Ising model on the fluorite lattice, with J₁, J₂, J₃ and J₄

The infinite fluorite lattice has sites (0,0,0) of type A and (1,1,−1), (1,1,1) of type B, repeated with periods (2,2,0), (2,0,2) and (0,2,2), with metric R² = x² + y² + z². Each site has a spin σ = ±1, and H = Σ J σᵢσⱼ, counting each pair once, with couplings labelled by symmetry class.

class | R² | example | pairs per site
1 | 3 | (0,0,0) to (1,1,1), A–B | 8/3
2 | 4 | (−1,1,1) to (1,1,1), B–B | 2
3 | 8 | (−1,−1,1) to (1,1,1), B–B | 4
4 | 11 | (0,0,0) to (3,1,1), A–B | 8

Bound the ground-state energy per site, E₀, for (J₁, J₂, J₃, J₄) = (−3, 1, 1, 1), (4, 3, 2, 1), (−12, 11, 2, −3) and (−5, 5, −4, 2).

With spatial averages C = ⟨σᵢσⱼ⟩, the energy per site is E = (8/3)J₁C₁ + 2J₂C₂ + 4J₃C₃ + 8J₄C₄. An inequality that holds in every state of a small cluster can be averaged over all the cluster's symmetry images. That makes it a linear constraint on these moments in any configuration, periodic or not. Below, a, b, c, … are the values on a cluster's sites, in order, and brackets give the classes of their pairs. Each step adds a constraint that the last optimum violates, and minimizes E again. The steps were picked from a wider search, with the final certificate known.

For (−3, 1, 1, 1), E = −8C₁ + 2C₂ + 4C₃ + 8C₄. Term by term, E ≥ −22 at the moments (C₁, C₂, C₃, C₄) = (1, −1, −1, −1).
On the triangle a (0,0,0), b (−1,−1,1), c (1,1,1) [ab, ac in class 1; bc in 3], ⟨(b+c−a)²⟩ = 3 − 4C₁ + 2C₃ ≥ 1, as the sum is odd, so L₁ = 1 − 2C₁ + C₃ ≥ 0. It was −2 at the last optimum; now linear programming gives E ≥ −14 at (1, −1, 1, −1).
On the triangle a (0,0,0), b (3,−1,1), c (3,1,1) [bc in 2; ab, ac in 4], (a+b+c)² ≥ 1 gives L₂ = 1 + C₂ + 2C₄ ≥ 0. It was −2; now E ≥ −10 at (1, 1, 1, −1).
On (0,0,0), (1,−1,1), (3,1,1) [ab in 1; bc in 3; ac in 4], (a−b+c)² ≥ 1 gives L₃ = 1 − C₁ − C₃ + C₄ ≥ 0. It was −2, but (1/3, 1, −1/3, −1) still reaches −10.
On (0,0,0), (3,1,1), (1,3,1) [bc in 3; ab, ac in 4], (a+b+c)² ≥ 1 gives L₄ = 1 + C₃ + 2C₄ ≥ 0. It was −4/3; now E ≥ −8 at (1/2, 0, 0, −1/2).
The certificate is E + 8 = (7/2)L₁ + 2L₂ + L₃ + (3/2)L₄, in which no term is negative. From above, a search of periodic cells suggests σ = −1 only where x + y − z ≡ 0, 1, 7 mod 8 (6-site cell). Per cell 4 of 16, 6 of 12, 12 of 24 and 36 of 48 pairs are antiparallel, which matches the optimum, so E₀ = −8.
Relative to the ordering energy (a uniformly random configuration’s energy minus this one’s), 8, the gap went 175%, 75%, 25%, 25%, 0, and dropping one constraint reopens it to 75% (L₁), 25% (L₂), 25% (L₃) or 25% (L₄). For general couplings the multipliers are (J₂ + 2J₃ − 2J₁ − 2J₄)/2 on L₁, 2J₂ on L₂, (6J₄ − 2J₁ − 3J₂ − 6J₃)/3 on L₃ and (2J₁ − 9J₂ + 6J₃ + 18J₄)/6 on L₄. Varying J₃ alone, the proof holds for −1/2 ≤ J₃ ≤ 3/2.

For (4, 3, 2, 1), E = (32/3)C₁ + 6C₂ + 8C₃ + 8C₄. With L₁ to L₄, E ≥ −74/3 at (−1, −1, −1, 0).
On the sites of L₁, (a+b+c)² ≥ 1 gives L₅ = 1 + 2C₁ + C₃ ≥ 0. It was −2; now E ≥ −14 at (0, −1, −1, 0).
On (1,−1,1), (−1,1,1), (1,1,1) [ac, bc in 2; ab in 3], (a+b+c)² ≥ 1 gives L₆ = 1 + 2C₂ + C₃ ≥ 0. It was −2; now E ≥ −98/9 at (−1/3, −1/3, −1/3, −1/3).
On a (1,−1,−1), b (1,1,−1), c (4,0,0), d (1,−1,1), e (1,1,1) [ab, ad, be, de in 2; ae, bd in 3; ac, bc, cd, ce in 4], ⟨(a+b+c+d+e)²⟩ = 5 + 8C₂ + 4C₃ + 8C₄ ≥ 1, so L₇ = 1 + 2C₂ + C₃ + 2C₄ ≥ 0. It was −2/3; now E ≥ −28/3 at (−1/2, 0, 0, −1/2).
The certificate is E + 28/3 = (4/3)L₂ + (1/3)L₄ + (16/3)L₅ + (7/3)L₇. Take σ = −1 only at (0,0,0), (2,2,0), (1,1,1), (2,0,2), (0,2,2), (3,3,3), with periods (4,0,0), (0,4,0), (0,0,4) (12-site cell). Per cell 24 of 32, 12 of 24, 24 of 48 and 72 of 96 pairs are antiparallel, which matches the optimum, so E₀ = −28/3.
Relative to the ordering energy, 28/3, the gap went 164%, 50%, 17%, 0, and dropping one constraint reopens it to 14% (L₂), 7.1% (L₄), 100% (L₅) or 17% (L₇). As C₄ = −1/2 + (1/2)L₂ + (1/4)L₄ − (1/4)L₇, any configuration within ε of E₀ has −1/2 − (3/28)ε ≤ C₄ ≤ −1/2 + (3/4)ε.

For (−12, 11, 2, −3), E = −32C₁ + 22C₂ + 8C₃ − 24C₄. With L₁ to L₇, E ≥ −70 at (1, −1, 1, 1).
On (0,0,0), (−1,1,1), (1,1,1) [ab, ac in 1; bc in 2], (b+c−a)² ≥ 1 gives L₈ = 1 − 2C₁ + C₂ ≥ 0. It was −2; now E ≥ −134/3 at (1/3, −1/3, −1/3, 1).
On the sites of L₄, (b+c−a)² ≥ 1 gives L₉ = 1 + C₃ − 2C₄ ≥ 0. It was −4/3; now E ≥ −38 at (0, −1, 1, 1).
On the sites of L₂, (b+c−a)² ≥ 1 gives L₁₀ = 1 + C₂ − 2C₄ ≥ 0. It was −2; now E ≥ −86/3 at (1/3, −1/3, −1/3, 1/3).
On the sites of L₇, ⟨(a+b−c+d+e)²⟩ = 5 + 8C₂ + 4C₃ − 8C₄ ≥ 1, so L₁₁ = 1 + 2C₂ + C₃ − 2C₄ ≥ 0. It was −2/3; now E ≥ −28 at (1/2, 0, 0, 1/2).
The certificate is E + 28 = 16L₈ + 7L₉ + 4L₁₀ + L₁₁. Take σ = −1 only at (1,1,1), (3,3,3), with periods (4,0,0), (0,4,0), (0,0,4) (12-site cell). Per cell 8 of 32, 12 of 24, 24 of 48 and 24 of 96 pairs are antiparallel, which matches the optimum, so E₀ = −28.
Relative to the ordering energy, 28, the gap went 150%, 60%, 36%, 2.4%, 0, and dropping one constraint reopens it to 32% (L₈), 14% (L₁₀) or 2.4% (L₁₁). Dropping just L₉ costs nothing. The simpler choice of σ = +1 everywhere has moments (1, 1, 1, 1), so the certificate's nonzero term is L₁₁ = 2, and it lies 2 above the lower bound.

For (−5, 5, −4, 2), E = −(40/3)C₁ + 10C₂ − 16C₃ + 16C₄. With L₁ to L₁₁, E ≥ −26 at (0, −1, 1, 0).
The certificate is E + 26 = (17/3)L₂ + (14/3)L₃ + (13/3)L₈ + (34/3)(1 − C₃). Take σ = −1 only where x + y + z ≡ 1 mod 4 (3-site cell). Per cell 4 of 8, 6 of 6, 0 of 12 and 12 of 24 pairs are antiparallel, which matches the optimum, so E₀ = −26.
Relative to the ordering energy, 26, dropping one constraint reopens the gap to 36% (L₃). Dropping just L₂ or L₈ costs nothing. In this structure (0,0,0) and its periodic copies can each change at no cost, and no two share a term, so the residual entropy is at least (1/3) ln 2 per site.

The searches whose results were kept took 1 s.